Whole electrons as constraints: GeH₃⁺ as the Ge–H1 bond stretches, (6e, 7o)

The model geometry is planar D3h, with these bond lengths in Å: each Ge–H 1.53. From there Ge–H1 is set to r = 1.53, 3.1, 3.8 and 4.9 Å, the pieces moving rigidly. At each point H is the Coulomb Hamiltonian of 6 electrons in the 7 active orbitals of a ¹A₁ CASSCF/cc-pVDZ solution, with 14 inner orbitals (7 a₁, 1 a₂, 3 b₁, 3 b₂) kept full. This finite model is defined by its integrals in double precision, and its lower bounds say nothing about the continuum.

The active orbitals are rotated to diagonalize their Löwdin population on one side of the bond, A (Ge, H2 and H3), assigned to A if that exceeds ½, and made natural within each side. At 4.9 Å, A has orbitals 1, 2, 3, 4, 5 and 6 of these (C2v labels):
1 (a₁): σ(Ge–H2, Ge–H3); Ge 4s 60%, H2/H3 1s 36%
2 (b₂): σ(Ge–H2, Ge–H3); H2/H3 1s 54%, Ge 4p 44%
3 (a₁): on Ge; Ge 4p 66%, Ge 4s 21%
4 (a₁): σ*(Ge–H2, Ge–H3); H2/H3 1s 48%, Ge 4p 29%
5 (b₂): σ*(Ge–H2, Ge–H3); Ge 4p 53%, H2/H3 1s 44%
6 (b₁): Ge 4pπ
7 (a₁): H1 1s

E(r) is H's lowest singlet eigenvalue, in millihartree (mEh) from −2076.813 hartree, and the stretching energy is E(4.9 Å) − E(1.53 Å). Do the density-matrix lower bounds share out fractions of an electron, and what does it buy to forbid that?

Energy bounds are rounded outwards (lower ones down, upper ones up). The gaps and percentages that follow come from the printed numbers.

⟨H⟩ is linear in the one- and two-electron density matrices (the moments), so its minimum under conditions that every state obeys is a lower bound, here certified in interval arithmetic. The minimizing moments are called the optimum. With annihilators a, occupations n = a†a and their total N, ⟨B†B⟩ ≥ 0 for any linear combination B of monomials aa (D), a†a† (Q) or a†a (G). For aaa (T1) or a†aa (T2), the three-electron terms cancel in ⟨B†B + BB†⟩ ≥ 0. The moments are spin-invariant, and obey the sum rules ⟨X(N − 6)⟩ = ⟨XS_z⟩ = 0 for X = 1 or a†a.

A count K, meaning a sum of occupations with integer coefficients, has integer eigenvalues, so ⟨(K − j)(K − j − 1)⟩ ≥ 0 for every whole j. This cut is linear in the moments. It says that if ⟨K⟩ has the fractional part f, then K's variance is at least f(1 − f), where G only asks for 0.

Full CI gives a numerically exact trial state Ψ, and a stretching energy of 124.272 mEh. Each lower bound below is followed by its gap to the trial energy, as a share of that. N_A counts the active electrons on A, and is listed by its mean and variance (rounded and uncertified).
r | E ≤ | N_A in Ψ | E ≥ by DQG | its N_A | E ≥ by DQG+T1+T2 | its N_A
1.53 Å | 0.462 | 5.071, 0.390 | −9.01 (7.6%) | 5.072, 0.382 | 0.371 (0.073%) | 5.071, 0.390
3.1 Å | 114.220 | 5.039, 0.066 | 101.91 (9.9%) | 5.041, 0.067 | 113.986 (0.19%) | 5.039, 0.066
3.8 Å | 123.109 | 5.008, 0.012 | 111.15 (9.6%) | 5.009, 0.013 | 122.882 (0.18%) | 5.008, 0.012
4.9 Å | 124.734 | 5.000, 0.001 | 112.94 (9.5%) | 5.001, 0.001 | 124.514 (0.18%) | 5.000, 0.001
At 4.9 Å neither optimum clearly breaks the cut for N_A, but other counts can still be too sharp.

At 4.9 Å, Ψ has the leading weights |2210001⟩ 0.964, |1111101⟩ 0.0052, |2012001⟩ 0.0050, |2021001⟩ 0.0037 (digits are occupations), and the mean occupations 1.97, 1.96, 1.00, 0.03, 0.02, 0.01, 1.00. The DQG optimum has 1.96, 1.96, 0.99, 0.04, 0.03, 0.03, 1.00. A search over coefficients 0 and ±1 now adds, at first one at a time, cuts that are violated by over 0.001 (n with no arrow counts both spins). Each line describes the optimum under the cuts above it, only the first few are shown, and a sum marked ≈ was taken before rounding. From DQG, each line's cut is the best of up to six tried.

From DQG, where E ≥ 112.94:
K = n₆↑ + n₇↑ − n₆↓ has the mean 0.4995 and the variance 0.2423, below 0.4995×0.5005 = 0.2500 (in Ψ, 0.4998 and 0.2500). Imposing ⟨K(K − 1)⟩ ≥ 0 gives E ≥ 113.25, with 2.6% of the gap closed.
K = n₁↑ + n₂↑ + n₆↑ + n₇↑ − n₁↓ − n₂↓ − n₆↓ has the mean 0.4997 and the variance 0.2472, below 0.4997×0.5003 = 0.2500 (in Ψ, 0.4998 and 0.2516). Imposing ⟨K(K − 1)⟩ ≥ 0 gives E ≥ 113.29, with 3.0% of the gap closed so far.
K = n₁↑ + n₄↑ + n₆↑ has the mean 1.0153 and the variance 0.0115, below 0.0153×0.9847 = 0.0151 (in Ψ, 1.0088 and 0.0165). Imposing ⟨(K − 1)(K − 2)⟩ ≥ 0 gives E ≥ 113.35, with 3.5% of the gap closed so far.
K = n₇ − n₁↑ has the mean 0.0164 and the variance 0.0129, below 0.0164×0.9836 = 0.0161 (in Ψ, 0.0129 and 0.0136). Imposing ⟨K(K − 1)⟩ ≥ 0 gives E ≥ 113.39, with 3.8% of the gap closed so far.

At 3.1 Å, the orbitals are 1 [σ(Ge–H2, Ge–H3), a₁], 2 [σ(Ge–H2, Ge–H3), b₂], 3 [on Ge, a₁], 4 [σ*(Ge–H2, Ge–H3), a₁], 5 [σ*(Ge–H2, Ge–H3), b₂], 6 [Ge 4pπ, b₁] and 7 [H1 1s, a₁], with the first 6 on A. Ψ has the leading weights |2210001⟩ 0.900, |2220000⟩ 0.050, |2200002⟩ 0.013, |1111101⟩ 0.0051, and the mean occupations 1.97, 1.96, 1.04, 0.03, 0.02, 0.01, 0.96. The DQG optimum has 1.96, 1.96, 1.02, 0.04, 0.03, 0.03, 0.96.

From DQG, where E ≥ 101.91:
K = n₆↑ + n₇↑ − n₆↓ has the mean 0.4797 and the variance 0.2416, below 0.4797×0.5203 = 0.2496 (in Ψ, 0.4806 and 0.2496). Imposing ⟨K(K − 1)⟩ ≥ 0 gives E ≥ 102.29, with 3.1% of the gap closed.
K = n₁↑ + n₂↑ + n₆↑ + n₇↑ − n₁↓ − n₂↓ − n₆↓ has the mean 0.4798 and the variance 0.2456, below 0.4798×0.5202 = 0.2496 (in Ψ, 0.4806 and 0.2516). Imposing ⟨K(K − 1)⟩ ≥ 0 gives E ≥ 102.34, with 3.5% of the gap closed so far.

The lower bounds after up to 13 such cuts each (at most 12 a round), with the share of each gap that the cut for N_A alone closes, and that all of them close (– if the search found none violated by over 0.001 at the start, or there was no gap):
r | DQG and cuts | N_A alone | all cuts | DQG+T1+T2 and cuts | N_A alone | all cuts
1.53 Å | −9.01 (7.6%) | – | – | 0.371 (0.073%) | – | –
3.1 Å | 102.38 (9.5%) | – | 3.8% | 113.986 (0.19%) | – | –
3.8 Å | 111.60 (9.3%) | – | 3.8% | 122.882 (0.18%) | – | –
4.9 Å | 113.41 (9.1%) | – | 4.0% | 124.514 (0.18%) | – | –

At 4.9 Å, DQG with cuts (5.1 s, the whole search included) is still looser than DQG+T1+T2 without (1.1 s). In this orbital space the stretching energy is at least 112.94 − 0.462 = 112.478 mEh by DQG, and at least 124.514 − 0.462 = 124.052 by DQG+T1+T2.